Two atoms in a one-dimensional trap with a point barrier

Atoms A and B of masses 1 and 6 move on a continuous line, each in a harmonic trap with ħ = ω = 1, at whose centre sits a fixed point barrier C. Pairs repel by gδ(x − x′), with g(AB) = 0.5, g(AC) = 0.5 and g(BC) = 1. E is the lowest level of odd parity.

Bounds are rounded outwards (lower ones down, upper ones up). Gaps come from the printed numbers.

In mass-scaled coordinates this is a plane oscillator, where a pair of reduced mass μ makes a δ line of strength γ = g√μ: 0.5√(6/7) = 0.46291 for AB, 0.5√1 = 0.50000 for AC and 1√6 = 2.4495 for BC. Each ordering fills a wedge of angle φ, with cos²φ = (6/7) × 1/1² = 6/7 (22.208°) for BAC, cos²φ = (6/7) × 6/6² = 1/7 (67.792°) for ABC and φ = 90° for ACB. Free levels are 2, 2, 4, 4, 4, 4, 6, 6, …, and hard cores on all three pairs give 1 + 180°/90.000° in ACB, so 2 ≤ E ≤ 3.

In the free states with (1, 0) and (0, 1) quanta along and across AB, √π V = 0.46291 × [[1, 0], [0, 0]] + 0.50000 × [[6/7, 0.3499], [0.3499, 1/7]] + 2.4495 × [[1/7, −0.3499], [−0.3499, 6/7]] ≈ [[1.241, −0.682], [−0.682, 2.171]], with eigenvalues 0.881 and 2.531, so first order estimates 2 + 0.881/√π = 2.497.

Weinstein weakens each line by letting it act on only n Hermite modes. With G their free resolvent, each negative eigenvalue of 1/γ + G(ε) is a level lifted above ε. Take ε = 2.37 and the mode x exp(−x²/2), which leaves 0.87 for the motion across. On one line G = Γ(−0.185)/2Γ(0.315) = −1.0914. Between lines whose directions differ by θ, √π G = Σⱼ C(2j, j) 4⁻ʲ cos²ʲ⁻¹θ (cos²θ − 2j sin²θ)/(2j + 2 − ε):
AB and AC, θ = 22.208°: √(6/7) × [−1/0.37 + (2/7)/1.63 + (9/98)/3.63 − (135/2744)/7.63 + …], so the whole series gives G = −1.3431
AB and BC, θ = 67.792°: √(1/7) × [−1/0.37 − (11/14)/1.63 − (69/392)/3.63 − (25/784)/5.63 − 0.00535/7.63 + …], so G = −0.6908
AC and BC, θ = 180° − 90.000°: G = 0 at a right angle.
On AB, AC and BC, 1/γ + G = [[2.1602 − 1.0914, −1.3431, −0.6908], [−1.3431, 2.0000 − 1.0914, 0], [−0.6908, 0, 0.4082 − 1.0914]], with eigenvalues −1.07, −0.052 and 2.42. Of two free levels under 2.37, none can stay, so E ≥ 2.37. At 2.42, [[1.257, −1.172, −0.626], [−1.172, 1.097, 0], [−0.626, 0, −0.495]] lifts one of two, too few.

Rayleigh–Ritz with polynomials in each wedge's polar coordinates gives upper bounds. Gaps are relative to the shift from 2, about 0.379.
n | trial functions | lower | upper | gap | time
1 | 6 | 2.378 | 2.418 | 11% | 0.14 s
2 | 18 | 2.3792 | 2.3808 | 0.42% | 0.18 s
4 | 60 | 2.379373 | 2.379391 | 0.0047% | 0.26 s
8 | 126 | 2.3793848 | 2.3793874 | 0.00069% | 0.51 s
16 | 270 | 2.37938680 | 2.37938726 | 0.00012% | 1.1 s
So 2.37938680 ≤ E ≤ 2.37938726. Eight modes give 2.233 without AB (whose trial ⟨V⟩ is 0.092), 2.171 without AC (whose trial ⟨V⟩ is 0.163) and 2.017 without BC (whose trial ⟨V⟩ is 0.019).

The same methods enclose the other low levels of this symmetry.
level | free | bounds (lower at n = 8) | all cores hard
second | 2 | [2.725758, 2.725768] | 1 + 180°/67.792° ≈ 3.655 in ABC
third | 4 | [4.179332, 4.179334] | 3 + 180°/90.000° ≈ 5.000 in ACB
fourth | 4 | [4.345532, 4.345538] | 1 + 360°/90.000° ≈ 5.000 in ACB
fifth | 4 | [4.643698, 4.643725] | 3 + 180°/67.792° ≈ 5.655 in ABC
sixth | 4 | [4.724322, 4.724327] | 1 + 360°/67.792° ≈ 6.310 in ABC

Scaling all couplings:
g(AB), g(AC), g(BC) | lower at n = 16 | upper
0.05, 0.05, 0.1 | 2.0484290 | 2.0484291
0.25, 0.25, 0.5 | 2.2177337 | 2.2177339
1, 1, 2 | 2.5794320 | 2.5794335
5, 5, 10 | 2.8842846 | 2.8842890